Bounds on the magnetization of the Kondo–Hubbard model on the comb at n = 1

Spin-½ electrons move on an infinite one-dimensional lattice with sites A and B in each cell. Each site i also has a localized spin ½, labelled i′. Each cell's bonds, with the far end's cell offset in brackets, are of two types:
  α (backbone): A–A(1), with t = 1
  β (teeth): A–B, with t = 2
Coordination numbers are 3 for A, and 1 for B.

  H = −Σ_bonds t T_ij + Σ_sites [(U/2) q_i² + J_K S_i·S_i′],

with T_ij = Σ_σ (c†_iσ c_jσ + h.c.), q_i = n_i − 1 and S_i the spin at i. Here U = 3 and J_K = 0.5. There is n = 1 electron per site. Let m be twice the total Sᶻ per site, and e(m) the lowest energy per site at that m. How large can m be in a ground state, with and without a field term −b m?

Bounds are rounded outwards (lower ones down, upper ones up), the lines' intercepts down and trial values Φ up; a tiny safety margin can shift even round values. Percentages come from the printed numbers, and the percentage of saturation is rounded up.

Lower bounds come from Anderson's argument. In a symmetry-averaged state equivalent terms have equal means, so one cell of H − 2bSᶻ has the same mean as any cluster operator h with the same total coefficient for each type of term. That mean is at least the lowest level of h over all particle numbers. The coefficients are optimized on the sites A0 B0 A1, and then on A0 A1 B1 A2, there with T_ij and S_i·S_j allowed on further pairs, in 0.7 s a point. Sites are named by position, so B1 is site B of cell 1. Upper bounds are from matrix-product states of bond dimension up to 56. The gap between the two is given relative to the energy 1.142 that the lowest trial state gains over uncorrelated sites, filled at random so as to minimize just the on-site terms. These have energy −0.375.

At m = 1/2, with sites numbered from 1 as listed, the coefficients on three sites, at b = 0.02, round to
  h = −T_13 − 2 T_12 + 0.46 S_1·S_1′ + 0.04 S_3·S_3′ + 0.5 S_2·S_2′ + 1.73 q_1² − 0.23 q_3² + 1.5 q_2² − 0.04 Sᶻ_1 − 0.04 Sᶻ_1′ − 0.04 Sᶻ_2 − 0.04 Sᶻ_2′.
With 0, 1, 2, … electrons the lowest levels are about 2.96, −1.02, −3.345, −3.343, −3.345, −1.02, 2.96. The proved minimum gives e ≥ [−3.3455 + 0.02]/2 ≥ −1.663. A separate certificate, not shown, has less rounded coefficients, and its own minimum over all particle numbers gives −1.662.

At m = 5/3, the coefficients on three sites, at b = 2.5, round to
  h = −T_13 − 2 T_12 + 0.25 S_1·S_1′ + 0.25 S_3·S_3′ + 0.5 S_2·S_2′ + 1.74 q_1² − 0.24 q_3² + 1.5 q_2² − 3.38 Sᶻ_1 − 1.62 Sᶻ_3 − 2.46 Sᶻ_1′ − 2.54 Sᶻ_3′ − 5 Sᶻ_2 − 5 Sᶻ_2′.
The levels are about −2.00, −7.72, −9.69, −9.750, −9.69, −7.72, −2.00. The proved minimum gives e ≥ [−9.7501 + 2.5 × 10/3]/2 ≥ −0.709. A separate certificate with less rounded coefficients gives −0.708.

The table's other lower bounds, including all those on 4 sites, come from separate certificates that are not shown. Unless stated otherwise, what follows uses the better lower bound in each row. Full polarization is m = 2. Each certificate holds at every m, as a line of slope b below e(m).
m | lower bound, 3 sites | lower bound, 4 sites | upper bound | gap | the better bound's line
0 | −1.665 | −1.544 | −1.517 | 2.4% | −1.544
1/2 | −1.662 | −1.542 | −1.509 | 2.9% | −1.553 + 0.022m
1 | −1.616 | −1.507 | −1.498 | 0.79% | −1.678 + 0.171m
4/3 | −1.406 | −1.222 | −1.089 | 12% | −2.946 + 1.293m
3/2 | −1.125 | −0.991 | −0.854 | 12% | −3.213 + 1.481m
5/3 | −0.708 | −0.665 | −0.569 | 8.4% | −4.612 + 2.368m
The fully polarized state is a single product state, with e(2) = 0.125 exactly.

Without a field, no line may lie above a trial energy at the ground state's m. Here the state with m = 0 reaches −1.517, so m ≤ (−1.517 + 1.678)/0.171 ≤ 0.95. That is 48% of saturation at most. By convexity and spin reversal e(0) is the minimum, so full polarization costs at least 0.125 + 1.517 = 1.642 and at most 0.125 + 1.544 = 1.669 per site. To beat the state with m = 5/3, saturation needs b ≥ (0.125 + 0.569)/(1/3) ≥ 2.082.

In a field, m minimizes e − bm. A line a + sm and a trial value Φ of e − bm then require a + (s − b)m ≤ Φ.
  At b = 0.5 the state with m = 1 reaches −1.998, so m ≥ (−1.998 + 1.678)/(0.171 − 0.5) ≥ 0.97 and m ≤ (−1.998 + 2.946)/(1.293 − 0.5) ≤ 1.20.
  At b = 0.9 the state with m = 1 reaches −2.398, so m ≥ (−2.398 + 1.678)/(0.171 − 0.9) ≥ 0.98 and m ≤ (−2.398 + 2.946)/(1.293 − 0.9) ≤ 1.40.
  At b = 1.4 the state with m = 4/3 reaches −2.955, so m ≥ (−2.955 + 1.678)/(0.171 − 1.4) ≥ 1.03 and m ≤ (−2.955 + 4.612)/(2.368 − 1.4) ≤ 1.72.
  At b = 1.9 the state with m = 5/3 reaches −3.735, so m ≥ (−3.735 + 2.946)/(1.293 − 1.9) ≥ 1.29 and m ≤ (−3.735 + 4.612)/(2.368 − 1.9) ≤ 1.88.

Convexity also brackets the field that holds a given m between chords (lower limits under 0.01 are left out):
  m = 1/2: b ≤ (−1.498 + 1.542)/0.5 ≤ 0.09
  m = 1: b ≥ (−1.507 + 1.517) ≥ 0.01 and b ≤ (−1.089 + 1.507)/(1/3) ≤ 1.26
  m = 4/3: b ≥ (−1.222 + 1.498)/(1/3) ≥ 0.82 and b ≤ (−0.569 + 1.222)/(1/3) ≤ 1.96
  m = 3/2: b ≥ (−0.991 + 1.498)/0.5 ≥ 1.01 and b ≤ (0.125 + 0.991)/0.5 ≤ 2.24
  m = 5/3: b ≥ (−0.665 + 1.089)/(1/3) ≥ 1.27 and b ≤ (0.125 + 0.665)/(1/3) ≤ 2.37